Bound states of a waveguide junction with three leads

· · · A · B ·
· · · C D E F
↑ · · G H · ·
I J K L · · ·
↓ · · ↓ · · ·

The lettered columns are 2, 3, 2, 2, 3, 3 and 2 wide, and the rows, from the top, 2, 3, 2 and 2 high. Each arrow continues its row or column to infinity. With hard walls, bound the eigenvalues λₙ of −∇² below the continuum.

Bounds are rounded outwards (lower ones down, upper ones up). Gaps and binding energies come from the printed numbers.

The leads are 2 wide, so the continuum's edge is π²/4 = 2.467401. Cutting off the leads and separating these pieces, with Neumann conditions on all sides that aren't entirely wall, can only lower any level that lies below the edge:

piece | size | hard on | levels/π²
A | 2×2 | left, right, top | too high: (1/2)² + (1/4)² = 5/16
B | 3×2 | left, right, top | (1/3)² + (1/4)² = 25/144; too high: (2/3)² + (1/4)² = 73/144
CDGH | 5×5 | left | (1/10)² + 0 = 1/100; (1/10)² + (1/5)² = 1/20; (3/10)² + 0 = 9/100; (3/10)² + (1/5)² = 13/100; (1/10)² + (2/5)² = 17/100; too high: (3/10)² + (2/5)² = 1/4
EF | 5×3 | right, bottom | (1/10)² + (1/6)² = 17/450; (3/10)² + (1/6)² = 53/450; too high: (1/10)² + (1/2)² = 13/50
I | 2×2 | left | (1/4)² + 0 = 1/16; too high: (1/4)² + (1/2)² = 5/16
JK | 5×2 | bottom, top | too high: 0 + (1/2)² = 1/4
L | 2×2 | right | (1/4)² + 0 = 1/16; too high: (1/4)² + (1/2)² = 5/16

With ten values below 1/4, at most ten levels lie there. Hard walls around CDGH (5×5, with 2/25, 1/5 and 1/5) and EF (5×3, with 34/225) prove at least four.

Cut each lead off. A hard wall at the cut raises the levels. A Robin wall with the coefficient κ = √(t − ε), where t is that lead's threshold, can only lower any level that lies below the energy ε. With ε at the edge, finite elements (Lehmann–Goerisch from below, Ritz from above) bracket the count:

lead kept, in widths | Robin levels ≥ | hard levels ≤ | count | time
0 | 0.6783, 0.9771, 1.539, 1.546, 1.718, 1.872, 2.057, 2.391, 2.780 | 0.6787, 0.9776, 1.572, 1.786, 2.032, 2.263, 2.493 | 6 to 8 | 0.6 s
1/2 | 0.6785, 0.9773, 1.562, 1.765, 1.892, 1.961, 2.075, 2.396, 2.777 | 0.6786, 0.9775, 1.566, 1.775, 2.006, 2.113, 2.140, 2.422, 2.788 | 8 | 0.6 s
3/2 | 0.6785, 0.9773, 1.564, 1.770, 1.973, 1.988, 2.089, 2.399, 2.611 | 0.6786, 0.9775, 1.565, 1.771, 1.982, 1.997, 2.094, 2.406, 2.782 | 8 | 0.6 s

Putting ε at each level gives the lower bounds below, and trial tails that decay at the rate κ give the upper ones. Binding is the edge minus the upper bound.

n | κ | lower | upper | binding/edge | gap/binding
1 | 1.337 | 0.678516 | 0.678521 | 72.5% | 0.00028%
2 | 1.22 | 0.977386 | 0.977392 | 60.4% | 0.00040%
3 | 0.9501 | 1.56441 | 1.56445 | 36.6% | 0.0044%
4 | 0.8347 | 1.77039 | 1.77045 | 28.2% | 0.0086%
5 | 0.6994 | 1.97795 | 1.97800 | 19.8% | 0.010%
6 | 0.6893 | 1.99200 | 1.99205 | 19.3% | 0.011%
7 | 0.6128 | 2.09169 | 2.09173 | 15.2% | 0.011%
8 | 0.256 | 2.40181 | 2.40183 | 2.66% | 0.031%

So exactly eight levels lie below the edge. The maps give the trial probabilities in percent (uncertified), with the sign of ψ, or ± where both signs matter.

n = 1, with under 1% in the leads:
 ·  ·  · <1  ·  1  ·
 ·  ·  · 16 50  9 <1
 ·  ·  ·  7 17  ·  ·
<1 <1 <1 <1  ·  ·  ·

n = 2, with under 1% in the leads:
  ·   ·   ·  <1   · +10   ·
  ·   ·   ·  −5  ±8 +64  +7
  ·   ·   ·  −3  −3   ·   ·
 <1  <1  <1  <1   ·   ·   ·

n = 3, with under 1% in the leads:
  ·   ·   ·  <1   ·  −2   ·
  ·   ·   · −10 +35 ±16  −8
  ·   ·   · −18  ±6   ·   ·
 <1  <1  −1  −4   ·   ·   ·

n = 4, with 1% in the leads:
  ·   ·   ·  +3   ·  <1   ·
  ·   ·   · +35 ±19  ±1  +1
  ·   ·   ·  −9 −21   ·   ·
 <1  <1  −2  −8   ·   ·   ·

n = 5, with 14% in the leads:
  ·   ·   ·  <1   ·  +2   ·
  ·   ·   ·  +2  ±3  ±6  −7
  ·   ·   ·  +2  −5   ·   ·
+31 +10  +5 +13   ·   ·   ·

n = 6, with 13% in the leads:
  ·   ·   ·  <1   ·  −3   ·
  ·   ·   ·  −2  ±3  ±9 +11
  ·   ·   ·  −2  +5   ·   ·
+29  +8  −3 −12   ·   ·   ·

n = 7, with 5% in the leads:
  ·   ·   ·  <1   · +21   ·
  ·   ·   ·  ±2  ±6 ±16 −18
  ·   ·   ·  ±3  +3   ·   ·
 <1  <1  −7 −19   ·   ·   ·

n = 8, with 5% in the leads:
  ·   ·   ·  <1   · +25   ·
  ·   ·   ·  −5 ±13 ±26  +1
  ·   ·   · −12  ±7   ·   ·
 <1  <1  +2  +4   ·   ·   ·